4-state Potts model on the breathing pyrochlore lattice, with J₁, J₂, J₃, J₄ and J₄′

The infinite breathing pyrochlore lattice has sites (0,0,0), (2,2,0), (2,0,2), (0,2,2), repeated with periods (5,5,0), (5,0,5) and (0,5,5), with metric R² = x² + y² + z². Each site has one of 4 colours s, and H = Σ J δ(sᵢ, sⱼ), counting each pair once, with couplings labelled by symmetry class.

class | R² | example | pairs per site
1 | 8 | (0,0,0) to (2,2,0) | 3/2
2 | 18 | (−3,−3,0) to (0,0,0) | 3/2
3 | 38 | (0,0,0) to (5,−3,2) | 6
4 | 50 | (0,0,0) to (−5,5,0) | 3
4′ | 50 | (0,0,0) to (5,5,0) | 3

Bound the ground-state energy per site, E₀, for (J₁, J₂, J₃, J₄, J₄′) = (2, 1, 1, −1, 1), (20, 1, 3, 3, −2) and (4, 1, −2, −4, −2).

With spatial averages P = ⟨δ(sᵢ, sⱼ)⟩, the energy per site is E = (3/2)J₁P₁ + (3/2)J₂P₂ + 6J₃P₃ + 3J₄P₄ + 3J₄′P₄′. An inequality that holds in every state of a small cluster can be averaged over all the cluster's symmetry images. That makes it a linear constraint on these moments in any configuration, periodic or not. Below, a, b, c, … are the values on a cluster's sites, in order, and brackets give the classes of their pairs. Each step adds a constraint that the last optimum violates, and minimizes E again. The steps were picked from a wider search, with the final certificate known.

For (2, 1, 1, −1, 1), E = 3P₁ + (3/2)P₂ + 6P₃ − 3P₄ + 3P₄′. Term by term, E ≥ −3 at the moments (P₁, P₂, P₃, P₄, P₄′) = (0, 0, 0, 1, 0).
On the 5-site cluster a (5,2,−3), b (0,0,0), c (5,5,0), d (2,0,2), e (0,2,2) [bd, be, de in class 1; ac in 2; ab, ad, cd, ce in 3; ae, bc in 4′], unit weights give ⟨Σ N²⟩ = 5 + 6P₁ + 2P₂ + 8P₃ + 4P₄′ ≥ 4+1+1+1, or L₁ = −1 + 3P₁ + P₂ + 4P₃ + 2P₄′ ≥ 0. Here N is the total weight of the sites of one colour, and 4 integers with a given sum have the least Σ N² when as equal as possible. It was −1 at the last optimum; now linear programming gives E ≥ −2 at (1/3, 0, 0, 1, 0).
On the 5-site cluster a (0,−3,−3), b (5,−5,0), c (0,0,0), d (5,−3,2), e (2,0,2) [bd, ce in 1; ac, de in 2; ab, ae, be, cd in 3; ad, bc in 4], weights 1, 1, −1, −1, 1 give ⟨Σ N²⟩ = 5 − 4P₁ − 4P₂ + 8P₃ − 4P₄ ≥ 1, or L₂ = 1 − P₁ − P₂ + 2P₃ − P₄ ≥ 0. It was −1/3; now E ≥ −9/5 at (1/5, 0, 1/10, 1, 0).
On a (0,−3,−3), b (−3,0,−3), c (−3,−3,0), d (2,2,0), e (2,0,2) [de in 1; ab, ac, bc in 2; ad, ae, bd, ce in 3; be, cd in 4′], unit weights give ⟨Σ N²⟩ = 5 + 2P₁ + 6P₂ + 8P₃ + 4P₄′ ≥ 4+1+1+1, or L₃ = −1 + P₁ + 3P₂ + 4P₃ + 2P₄′ ≥ 0. It was −2/5; now E ≥ −27/16 at (1/8, 1/8, 1/8, 1, 0).
On a (0,−3,−3), b (−3,0,−3), c (−3,−3,0), d (2,2,0), e (2,0,2), f (0,2,2) [de, df, ef in 1; ab, ac, bc in 2; ad, ae, bd, bf, ce, cf in 3; af, be, cd in 4′], unit weights give ⟨Σ N²⟩ = 6 + 6P₁ + 6P₂ + 12P₃ + 6P₄′ ≥ 4+4+1+1, or L₄ = −2 + 3P₁ + 3P₂ + 6P₃ + 3P₄′ ≥ 0. It was −1/2; now E ≥ −3/2 at (0, 1/3, 1/6, 1, 0).
On (5,−5,0), (0,0,0), (2,0,2) [bc in 1; ac in 3; ab in 4], weights −1, 1, 1 give ⟨Σ N²⟩ = 3 + 2P₁ − 2P₃ − 2P₄ ≥ 1, or L₅ = 1 + P₁ − P₃ − P₄ ≥ 0. It was −1/6; now E ≥ −5/4 at (1/6, 1/6, 1/6, 1, 0).
The certificate is E + 5/4 = (9/8)L₂ + (7/8)L₄ + (3/2)L₅ + (3/8)(1 − P₄) + (3/8)P₄′, in which no term is negative. From above, a search of periodic cells suggests colour 1 at (−3,−3,0), (−8,2,0), (0,2,2), (5,7,2), (2,−3,5), (−3,2,5), (0,−3,7), (5,2,7); colour 2 at (0,0,0), (2,2,0), (−5,5,0), (−3,7,0), (0,−5,5), (−5,0,5), (7,2,5), (2,7,5); colour 3 at (0,−3,−3), (5,2,−3), (0,−8,2), (5,−3,2), (2,0,2), (7,5,2), (−3,0,7), (2,5,7); otherwise colour 4, with periods (10,10,0), (10,0,10), (0,10,10) (32-site cell). Per cell 8 of 48, 8 of 48, 32 of 192, 96 of 96 and 0 of 96 pairs are alike, which matches the optimum, so E₀ = −5/4.
Relative to the ordering energy (a uniformly random configuration’s energy minus this one’s), 21/8 + 5/4 = 31/8, the gap went 45%, 19%, 14%, 11%, 6.5%, 0, and dropping one constraint reopens it to 13% (L₂), 11% (L₄) or 6.5% (L₅). For general couplings the multipliers are (3J₁ − 9J₂ + 12J₃)/8 on L₂, (J₁ + J₂ + 4J₃)/8 on L₄, (3J₁ − 3J₂)/2 on L₅, (21J₂ − 15J₁ − 12J₃ − 24J₄)/8 on (1 − P₄) and (24J₄′ − 3J₁ − 3J₂ − 12J₃)/8 on P₄′. Varying J₃ alone, the proof holds for 1/4 ≤ J₃ ≤ 5/4.

For (20, 1, 3, 3, −2), E = 30P₁ + (3/2)P₂ + 18P₃ + 9P₄ − 6P₄′. With L₁ to L₅, E ≥ −6 at (0, 0, 0, 0, 1).
On (5,−5,0), (0,0,0), (5,0,5) [ab in 4; ac, bc in 4′], weights 1, 1, −1 give ⟨Σ N²⟩ = 3 + 2P₄ − 4P₄′ ≥ 1, or L₆ = 1 + P₄ − 2P₄′ ≥ 0. It was −1; now E ≥ −11/4 at (0, 1/6, 0, 0, 1/2).
On the regular tetrahedron a (0,0,0), b (−5,5,0), c (−5,0,5), d (0,5,5) [ab, ac, bc in 4; ad, bd, cd in 4′], weights 1, 1, 1, −1 give ⟨Σ N²⟩ = 4 + 6P₄ − 6P₄′ ≥ 1+1, or L₇ = 1 + 3P₄ − 3P₄′ ≥ 0. It was −1/2; now E ≥ −3/2 at (0, 1/3, 0, 0, 1/3).
On a (−3,−3,0), b (0,0,0), c (2,2,0), d (2,0,2), e (0,2,2) [bc, bd, be, cd, ce, de in 1; ab in 2; ad, ae in 3; ac in 4′], unit weights give ⟨Σ N²⟩ = 5 + 12P₁ + 2P₂ + 4P₃ + 2P₄′ ≥ 4+1+1+1, or L₈ = −1 + 6P₁ + P₂ + 2P₃ + P₄′ ≥ 0. It was −1/3; now E ≥ −1 at (0, 2/3, 0, 0, 1/3).
On the tetrahedron a (5,0,−5), b (2,5,−3), c (0,0,0), d (5,5,0) [bd in 2; ab, bc in 3; ac in 4; ad, cd in 4′], weights 1, 1, 1, −1 give ⟨Σ N²⟩ = 4 − 2P₂ + 4P₃ + 2P₄ − 4P₄′ ≥ 1+1, or L₉ = 1 − P₂ + 2P₃ + P₄ − 2P₄′ ≥ 0. It was −1/3; now E ≥ 1/6 at (1/18, 1/3, 0, 0, 1/3).
On a (5,0,−5), b (0,5,−5), c (0,0,0), d (2,2,0), e (5,5,0) [cd in 1; de in 2; ad, bd in 3; ab, ac, bc in 4; ae, be, ce in 4′], weights 1, 1, 1, 1, −1 give ⟨Σ N²⟩ = 5 + 2P₁ − 2P₂ + 4P₃ + 6P₄ − 6P₄′ ≥ 1+1+1, or L₁₀ = 1 + P₁ − P₂ + 2P₃ + 3P₄ − 3P₄′ ≥ 0. It was −5/18; now E ≥ 7/12 at (1/18, 1/18, 0, 5/18, 11/18).
On a (0,−3,−3), b (0,0,0), c (2,2,0), d (5,−3,2), e (2,0,2) [bc, be, ce in 1; ab, de in 2; ac, ae, bd, cd in 3; ad in 4], unit weights give ⟨Σ N²⟩ = 5 + 6P₁ + 4P₂ + 8P₃ + 2P₄ ≥ 4+1+1+1, or L₁₁ = −1 + 3P₁ + 2P₂ + 4P₃ + P₄ ≥ 0. It was −4/9; now E ≥ 3/4 at (0, 1/6, 1/12, 1/3, 2/3).
On a (5,0,−5), b (0,0,0), c (2,2,0), d (5,5,0) [bc in 1; cd in 2; ac in 3; ab in 4; ad, bd in 4′], weights 1, 1, 1, −1 give ⟨Σ N²⟩ = 4 + 2P₁ − 2P₂ + 2P₃ + 2P₄ − 4P₄′ ≥ 1+1, or L₁₂ = 1 + P₁ − P₂ + P₃ + P₄ − 2P₄′ ≥ 0. It was −1/12; now E ≥ 63/76 at (1/38, 11/38, 1/38, 9/38, 1/2).
On a (0,−3,−3), b (−3,0,−3), c (−5,2,−3), d (−3,−3,0), e (0,0,0), f (−5,−3,2), g (0,2,2) [bc, df, eg in 1; ab, ad, ae, bd, be, de in 2; bf, bg, cd, ce, dg, ef in 3; cf, cg, fg in 4; ac, af, ag in 4′], weights −1, 1, 1, 1, 1, 1, 1 give ⟨Σ N²⟩ = 7 + 6P₁ + 12P₃ + 6P₄ − 6P₄′ ≥ 4+1+1+1, or L₁₃ = P₁ + 2P₃ + P₄ − P₄′ ≥ 0. It was −7/38; now E ≥ 3/2 at (0, 1/3, 1/6, 0, 1/3).
The certificate is E − 3/2 = 3L₈ + (3/2)L₁₀ + (9/2)L₁₃ + 6P₁. Take colour 1 at (0,−3,−3), (−3,0,−3), (−3,−3,0), (0,0,0); colour 2 at (0,2,2), (−3,5,2), (−3,2,5), (0,5,5); colour 3 at (5,2,−3), (2,5,−3), (2,2,0), (5,5,0); otherwise colour 4, with periods (10,0,0), (0,10,0), (0,0,10) (16-site cell). Per cell 0 of 24, 24 of 24, 0 of 96, 0 of 48 and 0 of 48 pairs are alike, and the moments are (0, 1, 0, 0, 0), so E₀ = 3/2.
Relative to the ordering energy, 105/8 − 3/2 = 93/8, the gap went 65%, 37%, 26%, 22%, 11%, 7.9%, 6.5%, 5.8%, 0, and dropping one constraint reopens it to 4.3% (L₈) or 5.8% (L₁₃). Dropping just L₁₀ costs nothing. The simpler choice of colour 1 where 2x + y ≡ 0 mod 5; colour 2 for 4; colour 3 for 1; otherwise colour 4 (4-site cell) has moments (0, 0, 0, 1, 1), so the certificate's nonzero term is L₁₀ = 1, and it lies (3/2)·1 = 3/2 above the lower bound.

For (4, 1, −2, −4, −2), E = 6P₁ + (3/2)P₂ − 12P₃ − 12P₄ − 6P₄′. With L₁ to L₁₃, E ≥ −24 at (1, 0, 1, 1, 1).
On (−3,−3,0), (0,0,0), (2,2,0) [bc in 1; ab in 2; ac in 4′], weights 1, 1, −1 give ⟨Σ N²⟩ = 3 − 2P₁ + 2P₂ − 2P₄′ ≥ 1, or L₁₄ = 1 − P₁ + P₂ − P₄′ ≥ 0. It was −1; now E ≥ −45/2 at (1, 1, 1, 1, 1).
The certificate is E + 45/2 = (15/2)L₅ + (3/2)L₁₄ + (9/2)(1 − P₃) + (9/2)(1 − P₄) + (9/2)(1 − P₄′). Take colour 1 everywhere. Per cell 6 of 6, 6 of 6, 24 of 24, 12 of 12 and 12 of 12 pairs are alike, which matches the optimum, so E₀ = −45/2.
Relative to the ordering energy, −45/8 + 45/2 = 135/8, the gap went 8.9%, 0, and dropping one constraint reopens it to 44% (L₅) or 8.9% (L₁₄). As P₁ = 1 + L₅ − (1 − P₃) − (1 − P₄), and P₁ ≤ 1 always, any configuration within ε of E₀ has 1 − (2/9)ε ≤ P₁ ≤ 1.

The searches whose results were kept took 0.6 s.